Hydrogen at the focus of a hard half spheroid

Let r₁ and r₂ be the distances from z = −2 and z = 2 on the axis. An electron is kept to r₁ + r₂ < 8 and z > 0, with ψ = 0 on the boundary and H = −½∇² − 1/r₂, in atomic units. Enclose E, the lowest level with L_z = 0, in the 3D continuum.

Bounds are rounded outwards (lower ones down, upper ones up), as are the least and greatest ratios before they are added. Gaps come from the printed numbers.

Removing the wall gives E ≥ −1/2. The ball of radius 2 about the nucleus fits inside, so a local-energy bound in it gives E ≤ −0.1249. The ball of radius 4 contains the cavity, so a local-energy bound in it gives E ≥ −0.4833.

With ξ, η = (r₁ ± r₂)/4 and ψ = f(ξ)g(η), 2r₁r₂(H − ε)ψ/ψ = α(ξ) + β(η), where
  αf = (1 − ξ²)f″ − 2ξf′ − (8εξ² + 4ξ)f,
  βg = (η² − 1)g″ + 2ηg′ + (8εη² − 4η)g.
For positive f and g that vanish at the wall, min α + min β ≥ 0 proves E ≥ ε, and max α + max β ≤ 0 proves E ≤ ε, since (H − ε)ψ/ψ then has one sign (Barta). Put ξ = 1 + t in f and η = 1 − t in g, with derivatives in t from now on. When a quotient's numerator and denominator are expanded in t^j(1 − t)^(n − j), it is a weighted mean of the ratios of their coefficients.

At ε = −0.37:
  αf = −(2t + t²)f″ − (2 + 2t)f′ − (1.04 − 1.92t − 2.96t²)f, and a finite α needs f″(1) = −(4/3)f′(1),
  f = (1 − t)(52 − 57t + 38t² − 15t³ + 3t⁴) = 52 − 109t + 95t² − 53t³ + 18t⁴ − 3t⁵,
  α = (163.92 − 164.88t + 64.96t² + 39.84t³ − 9.44t⁴ − 38.64t⁵ + 8.88t⁶)/(52 − 57t + 38t² − 15t³ + 3t⁴),
  with ratios 163.92/52 ≈ 3.1523, 818.64/255 ≈ 3.2104, 1699.36/533 ≈ 3.1883, 1929.28/607 ≈ 3.1784, 1309.84/396 ≈ 3.3077, 480.96/140 ≈ 3.4354, 64.64/21 ≈ 3.0781.
  βg = −(2t − t²)g″ − (2 − 2t)g′ − (6.96 − 9.92t + 2.96t²)g, and a finite β needs g″(1) = 0,
  g = (1 − t)(9 − 9t + 7t² − 3t³ + t⁴) = 9 − 18t + 16t² − 10t³ + 4t⁴ − t⁵,
  β = (−26.64 + 23.92t − 16.64t² + 16.96t³ − 27.44t⁴ + 18.8t⁵ − 2.96t⁶)/(9 − 9t + 7t² − 3t³ + t⁴),
  with ratios −26.64/9 ≈ −2.9600, −135.92/45 ≈ −3.0204, −296.64/97 ≈ −3.0581, −343.2/115 ≈ −2.9843, −236.8/79 ≈ −2.9975, −92/30 ≈ −3.0667, −14/5 ≈ −2.8000.
Since 3.078 − 3.067 > 0, E ≥ −0.37.

At ε = −0.2:
  αf = −(2t + t²)f″ − (2 + 2t)f′ − (2.4 + 0.8t − 1.6t²)f,
  f = (1 − t)(7 − 6t + 2t²) = 7 − 13t + 8t² − 2t³,
  α = (9.2 − 3.2t − 12.8t² − 11.2t³ + 3.2t⁴)/(7 − 6t + 2t²),
  with ratios 9.2/7 ≈ 1.314, 33.6/22 ≈ 1.527, 32.8/26 ≈ 1.262, −9.6/14 ≈ −0.686, −14.8/3 ≈ −4.933.
  βg = −(2t − t²)g″ − (2 − 2t)g′ − (5.6 − 7.2t + 1.6t²)g,
  g = (1 − t)(2 − 2t + t²) = 2 − 4t + 3t² − t³,
  β = (−3.2 + 1.6t − 11.2t² + 10.4t³ − 1.6t⁴)/(2 − 2t + t²),
  with ratios −3.2/2 ≈ −1.600, −11.2/6 ≈ −1.867, −25.6/7 ≈ −3.657, −20/4 ≈ −5.000, −4/1 ≈ −4.000.
Since 1.53 − 1.60 < 0, E ≤ −0.2.

Polynomials fitted to flatten α and β do better, and are checked exactly. Numerical solutions guide the fits and each ε. The ranges are taken at ε ≈ E, and gaps are relative to the free level's binding 1/2. Degrees 2 and 3 gave no enclosure.
degree | range of α | range of β | lower | upper | relative gap | seconds
4 | 0.25 | 0.45 | −0.44 | −0.28 | 0.32 | 0.2
6 | 0.0022 | 0.015 | −0.3406 | −0.3377 | 0.0058 | 0.1
8 | 4.3e-6 | 5.6e-4 | −0.339227 | −0.339132 | 1.9e-4 | 0.2
11 | 6.7e-9 | 4.0e-6 | −0.33918038 | −0.33917971 | 1.3e-6 | 0.2
15 | 8.9e-13 | 4.8e-9 | −0.33918004829 | −0.33918004749 | 1.6e-9 | 0.3
α and β approach the separation constants 2.829 and −2.829 (uncertified).

Scaling the wall and both foci together:
focus's z | lower | upper
1.4 | 0.04685 | 0.04686
1.8 | −0.26306 | −0.26305
2 | −0.33919 | −0.33918
2.8 | −0.46227 | −0.46226